Blume–Emery–Griffiths model on the tetragonal lattice of chains, with J₁, J₂, J₃, J₃′, K₁ and D

The infinite tetragonal lattice of chains consists of the integer points (x, y, z), with metric R² = 3x² + 3y² + z². Each site has a spin S = 0 or ±1, and H = Σ J SᵢSⱼ + Σ K Sᵢ²Sⱼ² + Σ D Sᵢ², counting each pair once, with couplings labelled by symmetry class.

class | R² | example | pairs per site
1 | 1 | (0,0,0) to (0,0,1) | 1
2 | 3 | (0,0,0) to (1,0,0) | 2
3 | 4 | (0,0,0) to (1,0,1), Δz = ±1 | 4
3′ | 4 | (0,0,0) to (0,0,2), Δz = ±2 | 1

Bound the ground-state energy per site, E₀, for (J₁, J₂, J₃, J₃′, K₁, D) = (20, 19, 15, 22, 3, 1), (−3, 1, 1, 3, 1, 1), (−4, −1, 1, 1, 3, 2) and (10, 2, 1, 2, 1, 7).

With spatial averages Q = ⟨S²⟩, C = ⟨SᵢSⱼ⟩ and X = ⟨Sᵢ²Sⱼ²⟩, the energy per site is E = J₁C₁ + 2J₂C₂ + 4J₃C₃ + J₃′C₃′ + K₁X₁ + DQ. An inequality that holds in every state of a small cluster can be averaged over all the cluster's symmetry images. That makes it a linear constraint on these moments in any configuration, periodic or not. Below, a, b, c, … are the values on a cluster's sites, in order, and brackets give the classes of their pairs. Each step adds a constraint that the last optimum violates, and minimizes E again. The steps were picked from a wider search, with the final certificate known.

For (20, 19, 15, 22, 3, 1), E = Q + 20C₁ + 38C₂ + 60C₃ + 22C₃′ + 3X₁. Term by term, E ≥ −140 at the moments (Q, C₁, C₂, C₃, C₃′, X₁) = (0, −1, −1, −1, −1, 0).
On the pair a (0,0,0), b (0,0,1) [in class 1], ab + a²b² ≥ 0 in all 3² states, so L₁ = C₁ + X₁ ≥ 0. It was −1 at the last optimum; now linear programming gives E ≥ −137 at (0, −1, −1, −1, −1, 1).
On the sites of L₁, a² + b² − 2a²b² ≥ 0 in all 3² states, so L₂ = Q − X₁ ≥ 0. It was −1; now E ≥ −136 at (1, −1, −1, −1, −1, 1).
On the equilateral triangle a (0,0,0), b (1,0,1), c (0,0,2) [ab, bc in class 3; ac in 3′], ab + ac + bc ≥ −1 in all 3³ states, so L₃ = 1 + 2C₃ + C₃′ ≥ 0. It was −2; now E ≥ −92 at (1, −1, −1, −1, 1, 1).
On (0,0,0), (1,0,0), (0,0,1) [ac in 1; ab in 2; bc in 3], a² + b² + 2ab + ac + bc ≥ 0 in all 3³ states, so L₄ = 2Q + C₁ + 2C₂ + C₃ ≥ 0. It was −2; now E ≥ −59 at (1, 0, −1, 0, −1, 0).
On the sites of L₁, −a² − b² + a²b² ≥ −1 in all 3² states, so L₅ = 1 − 2Q + X₁ ≥ 0. It was −1; now E ≥ −57 at (1, −1, −1/2, 0, −1, 1).
On (0,0,0), (0,0,1), (0,0,2) [ab, bc in 1; ac in 3′], a² + c² + ab + 2ac + bc ≥ 0 in all 3³ states, so L₆ = Q + C₁ + C₃′ ≥ 0. It was −1; now E ≥ −56 at (1, 0, −1, 0, −1, 1).
The certificate is E + 56 = (41/2)L₃ + 19L₄ + 19L₅ + L₆ + (1/2)(1 + C₃′) + 16(1 − X₁), in which no term is negative. From above, a search of periodic cells suggests S = −1 where 2x + 2y + z ≡ 0, 1 mod 4; otherwise S = +1 (4-site cell). Per cell SᵢSⱼ sums to 0 over 4, −8 over 8, 0 over 16 and −4 over 4 pairs, which matches the optimum, so E₀ = −56.
Relative to the ordering energy (a uniformly random configuration’s energy minus this one’s), 2 + 56 = 58, the gap went 145%, 140%, 138%, 62%, 5.2%, 1.7%, 0, and dropping one constraint reopens it to 71% (L₃), 62% (L₄), 5.2% (L₅) or 1.7% (L₆). The simpler choice of S = −1 where x + y ≡ 0 mod 2; otherwise S = +1 (2-site cell) has moments (1, 1, −1, −1, 1, 1), so the certificate's nonzero terms are L₆ = 3 and 1 + C₃′ = 2, and it lies 3 + (1/2)·2 = 4 above the lower bound.

For (−3, 1, 1, 3, 1, 1), E = Q − 3C₁ + 2C₂ + 4C₃ + 3C₃′ + X₁. With L₁ to L₆, E ≥ −15/2 at (1/2, 1, −1, 0, −1, 0).
On the sites of L₁, the integer N = a−b has ⟨N⟩ = 0 and ⟨N²⟩ = 2Q − 2C₁, so N(N−1) ≥ 0 gives L₇ = Q − C₁ ≥ 0. It was −1/2; now E ≥ −6 at (2/3, 2/3, −1, 0, −1, 1/3).
On (0,0,0), (1,0,0) [in class 2], a² + b² + 2ab ≥ 0 in all 3² states, so L₈ = Q + C₂ ≥ 0. It was −1/3, but (1, 1, −1, 0, −1, 1) still reaches −6.
On the sites of L₆, (a−2b+c)(a−2b+c−1) ≥ 0 gives L₉ = 3Q − 4C₁ + C₃′ ≥ 0. It was −2; now E ≥ −9/2 at (1, 1/2, −1, 0, −1, 1).
On the sites of L₆, a² + 2b² + c² − 2ab + 2ac − 2bc − a²b² − b²c² ≥ 0 in all 3³ states, so L₁₀ = 2Q − 2C₁ + C₃′ − X₁ ≥ 0. It was −1; now E ≥ −4 at (1, 1, −1, −1, 1, 1).
The certificate is E + 4 = 2L₃ + (3/2)L₅ + (3/2)L₈ + (1/2)L₉ + (1/2)L₁₀ + (1/2)(1 + C₂). Take S = −1 where x + y ≡ 0 mod 2; otherwise S = +1 (2-site cell). Per cell SᵢSⱼ sums to 2 over 2, −4 over 4, −8 over 8 and 2 over 2 pairs, which matches the optimum, so E₀ = −4.
Relative to the ordering energy, 10/9 + 4 = 46/9, the gap went 68%, 39%, 39%, 9.8%, 0, and dropping one constraint reopens it to 42% (L₃), 29% (L₅) or 9.8% (L₁₀). Dropping just L₈ or L₉ costs nothing. For general couplings the multipliers are 2J₃ on L₃, (J₁ − 8J₃ + 4J₃′ + 2K₁)/2 on L₅, (3J₁ − 12J₃ + 6J₃′ + 4K₁ + 2D)/2 on L₈, (4J₃ − J₁ − 2J₃′)/2 on L₉, (J₁ − 8J₃ + 4J₃′)/2 on L₁₀ and (4J₂ + 12J₃ − 3J₁ − 6J₃′ − 4K₁ − 2D)/2 on (1 + C₂). Varying J₃′ alone, the proof holds for 11/4 ≤ J₃′ ≤ 19/6.

For (−4, −1, 1, 1, 3, 2), E = 2Q − 4C₁ − 2C₂ + 4C₃ + C₃′ + 3X₁. With L₁ to L₁₀, E ≥ −6 at (1/2, 1/2, 1, −1, 1, 0).
On the sites of L₁, −ab + a²b² ≥ 0 in all 3² states, so L₁₁ = −C₁ + X₁ ≥ 0. It was −1/2; now E ≥ −5 at (0, 0, 1, −1, 1, 0).
On the sites of L₈, (a−b)(a−b−1) ≥ 0 gives L₁₂ = Q − C₂ ≥ 0. It was −1; now E ≥ −4 at (1, 1, 1, −1, 1, 1).
On the rectangle a (0,0,0), b (1,0,0), c (0,0,1), d (1,0,1) [ac, bd in 1; ab, cd in 2; ad, bc in 3], N = a−b−c+d has ⟨N⟩ = 0 and ⟨N²⟩ = 4Q − 4C₁ − 4C₂ + 4C₃, so N(N−1) ≥ 0 gives L₁₃ = Q − C₁ − C₂ + C₃ ≥ 0. It was −2; now E ≥ −1 at (3/11, 0, −1/11, −4/11, −3/11, 0).
On a (0,0,−1), b (0,0,0), c (1,0,0), d (0,0,1), add these lines, whose means follow the arrows:
  4c² + 2(a² + d²) → 8Q
  −3(ab + bd) → −6C₁
  −4bc → −4C₂
  6(ac + cd) → 12C₃
  4ad → 4C₃′
  a²b² + b²d² → 2X₁
Over 3⁴ states the least sum is 0, so L₁₄ = 4Q − 3C₁ − 2C₂ + 6C₃ + 2C₃′ + X₁ ≥ 0. It was −16/11; now E ≥ −1/2 at (1/2, 0, 1/2, 0, −1/2, 0).
The certificate is E + 1/2 = (1/2)L₅ + (3/2)L₁₁ + L₁₃ + (1/2)L₁₄ + (1/2)X₁. Take S = −1 at (0,0,0); S = +1 at (0,1,1); otherwise S = 0, with periods (0,0,2), (1,1,0), (1,−1,0) (4-site cell). Per cell SᵢSⱼ sums to 0 over 4, 0 over 8, −8 over 16 and 2 over 4 pairs, and the moments are (1/2, 0, 0, −1/2, 1/2, 0), so E₀ = −1/2.
Relative to the ordering energy, 8/3 + 1/2 = 19/6, the gap went 174%, 142%, 111%, 16%, 0, and dropping one constraint reopens it to 16% (L₅), 24% (L₁₁), 26% (L₁₃) or 16% (L₁₄). The simpler choice of S = −1 where x + y ≡ 0 mod 2; otherwise S = +1 (2-site cell) has moments (1, 1, −1, −1, 1, 1), so the certificate's nonzero term is X₁ = 1, and it lies (1/2)·1 = 1/2 above the lower bound.

For (10, 2, 1, 2, 1, 7), E = 7Q + 10C₁ + 4C₂ + 4C₃ + 2C₃′ + X₁. With L₁ to L₁₄, E ≥ −5 at (1, −1, −1/4, −1/2, 0, 1).
On the sites of L₄, a² + c² + ab + ac + bc − a²c² ≥ 0 in all 3³ states, so L₁₅ = 2Q + C₁ + C₂ + C₃ − X₁ ≥ 0. It was −3/4; now E ≥ −2 at (1, −1, −1, 1, 0, 1).
On the sites of L₆, a² + 2b² + c² + 2ab + 2ac + 2bc − a²b² − b²c² ≥ 0 in all 3³ states, so L₁₆ = 2Q + 2C₁ + C₃′ − X₁ ≥ 0. It was −1; now E ≥ −5/3 at (2/3, −1/3, −1/3, −1/3, −1/3, 1/3).
On the rectangle a (0,0,0), b (1,0,0), c (0,0,1), d (1,0,1), add:
  a² + b² + c² + d² → 4Q
  2(ac + bd) → 4C₁
  2(ab + cd) → 4C₂
  2(ad + bc) → 4C₃
Over 3⁴ states the least sum is 0, so L₁₇ = Q + C₁ + C₂ + C₃ ≥ 0. It was −1/3; now E ≥ −1/3 at (2/3, −1/3, −2/3, 1/3, −1/3, 1/3).
The certificate is E + 1/3 = (7/3)L₁ + (1/3)L₅ + (1/3)L₆ + (5/3)L₁₆ + 4L₁₇. Take S = −1 where 3x + 3y + 2z ≡ 0, 1 mod 6; S = +1 for 3, 4; otherwise S = 0 (6-site cell). Per cell SᵢSⱼ sums to −2 over 6, −8 over 12, 8 over 24 and −2 over 6 pairs, which matches the optimum, so E₀ = −1/3.
Relative to the ordering energy, 46/9 + 1/3 = 49/9, the gap went 86%, 31%, 24%, 0, and dropping one constraint reopens it to 40% (L₁), 3.1% (L₅), 3.1% (L₆), 31% (L₁₆) or 24% (L₁₇). For general couplings the multipliers are (J₁ − 2J₂ − 4J₃ − 2J₃′ + 2K₁ + D)/3 on L₁, (J₁ + 4J₂ − 4J₃ + J₃′ − K₁ − 2D)/3 on L₅, (8J₃ + 4J₃′ + 2K₁ + D − 2J₁ − 2J₂)/3 on L₆, 2J₂ − 4J₃ on L₈, (2J₁ + 2J₂ − 8J₃ − J₃′ − 2K₁ − D)/3 on L₁₆ and 4J₃ on L₁₇. Varying D alone, the proof holds for 6 ≤ D ≤ 15/2. Below 6 the structure is beaten by S = −1 where x + y + z ≡ 0 mod 2; otherwise S = +1 (2-site cell), with moments (1, −1, −1, 1, 1, 1). Above 15/2 it is beaten by S = 0 everywhere, with moments (0, 0, 0, 0, 0, 0).

The searches whose results were kept took 0.1 s, with candidate clusters and inequalities already listed.